Ground state of 13 particles with the Riesz repulsion 1/r⁶ in a 3D harmonic trap

13 identical classical particles move in 3 dimensions, each with the energy U = ρ²/2 at distance ρ from the centre. Each of the 78 pairs adds v = 1/r⁶, with r the straight-line distance. Enclose the lowest energy E₀ over all configurations.

Bounds, including the cost of any other n, are rounded outwards (lower ones down, upper ones up). Gaps come from the printed bounds.

The tangent in r² at r = 1.73 gives v ≥ 0.1492 − 0.03739r² (rounded outwards). As Σ_pairs r² ≤ 13 Σρ², each particle is left with U − 0.48607ρ² ≥ 0, and E₀ ≥ 11.63.

The best of 600 numerical descents (point group Ih), with its particles grouped by ρ, and with distances and energies from the unrounded positions:
particles | ρ | nearest r | ΣU | Σv within
1 | 0 | 1.433 | 0 | 0
12 | 1.433 | 1.433 | 12.31818 | 2.71932
Pairs between rows add 1.38674. The total, verified and rounded up, gives E₀ ≤ 16.4243.

Let K(x, x′) = Σ_m K_m(ρ, ρ′) P_m(cos γ), with Legendre polynomials of the angle γ at the centre. If each K_m is a positive semidefinite form in a few functions of ρ, then Σ_ij K, with i = j included, is a sum of squares. Subtracting it and sharing the one-body terms among the pairs gives E₀ ≥ 78 min [v − 2K(x, x′) + W(x) + W(x′)] with W = [U − K(x, x)]/12. With functions adapted to the trial configuration above, a semidefinite program picks K at sampled positions, and the minimum is then bounded rigorously on small cells, and far out by the growth of U. Its dual, the relaxed optimum, is a pair distribution that no configuration need have. The table gives its (uncertified) particle count and mean ρ in zones cut midway between the rows above. Gaps are relative to 13a|v′(a)| = 9.12, with a = 1.43 the median nearest distance.
functions for m = 0, 1, … | relaxed optimum | lower bound | gap | seconds
3 1 1 | 1.06 at 0.18, 11.94 at 1.22 | 12.80 | 40% | 4.2
4 2 1 1 1 | 0.03 at 0.36, 12.97 at 1.24 | 14.54 | 21% | 4.5
4 2 2 2 1 1 | 1.16 at 0.01, 11.84 at 1.43 | 16.3773 | 0.52% | 4.6
5 3 3 2 2 1 1 1 | 1 at 0.01, 12 at 1.43 | 16.4151 | 0.10% | 6.3
6 4 3 3 2 2 2 1 1 0 1 0 1 | 1.01 at 0.02, 11.99 at 1.43 | 16.4156 | 0.095% | 5.8

A harmonic costs nothing on a thin shell where its own sum vanishes. On the trial's largest row, the unrounded angles give Σ_ij P_m(cos γ) = 0, 0, 0, 0, 0, 63.36, 0, 0, 0, 18.97, 0, 49.35 for m = 1 to 12. Of the best kernel's gap of 0.0087 (with shares from unrounded values), 3% is the trial's Σ_ij K. Passing from sampled positions to whole cells loses 52%, and the rest is pairs above the minimum.

The number n of particles with ρ < 0.6875 is 1 in the trial and 1.01 in the best kernel's relaxed optimum. Once n is fixed, pairs with two, one or no particles there can have separate minima. For n = 1 a new kernel gives 12 × 0.21045 + 66 × 0.210466 ≥ 16.4161. One more kernel is made for n = 0 and one for n = 2 to 13 together (18 s in all), and each n takes the best bound from any kernel, the earlier ones included:
n | E, at least
0 | 16.7194
1 | 16.4161
2 | 16.7212
3 | 17.0446
4 to 13 | 17.3511
Every ground state thus has n = 1, and any other n costs at least 0.29 more. In all, 16.4161 ≤ E₀ ≤ 16.4243, a gap of 0.090% against the tangent's 53%.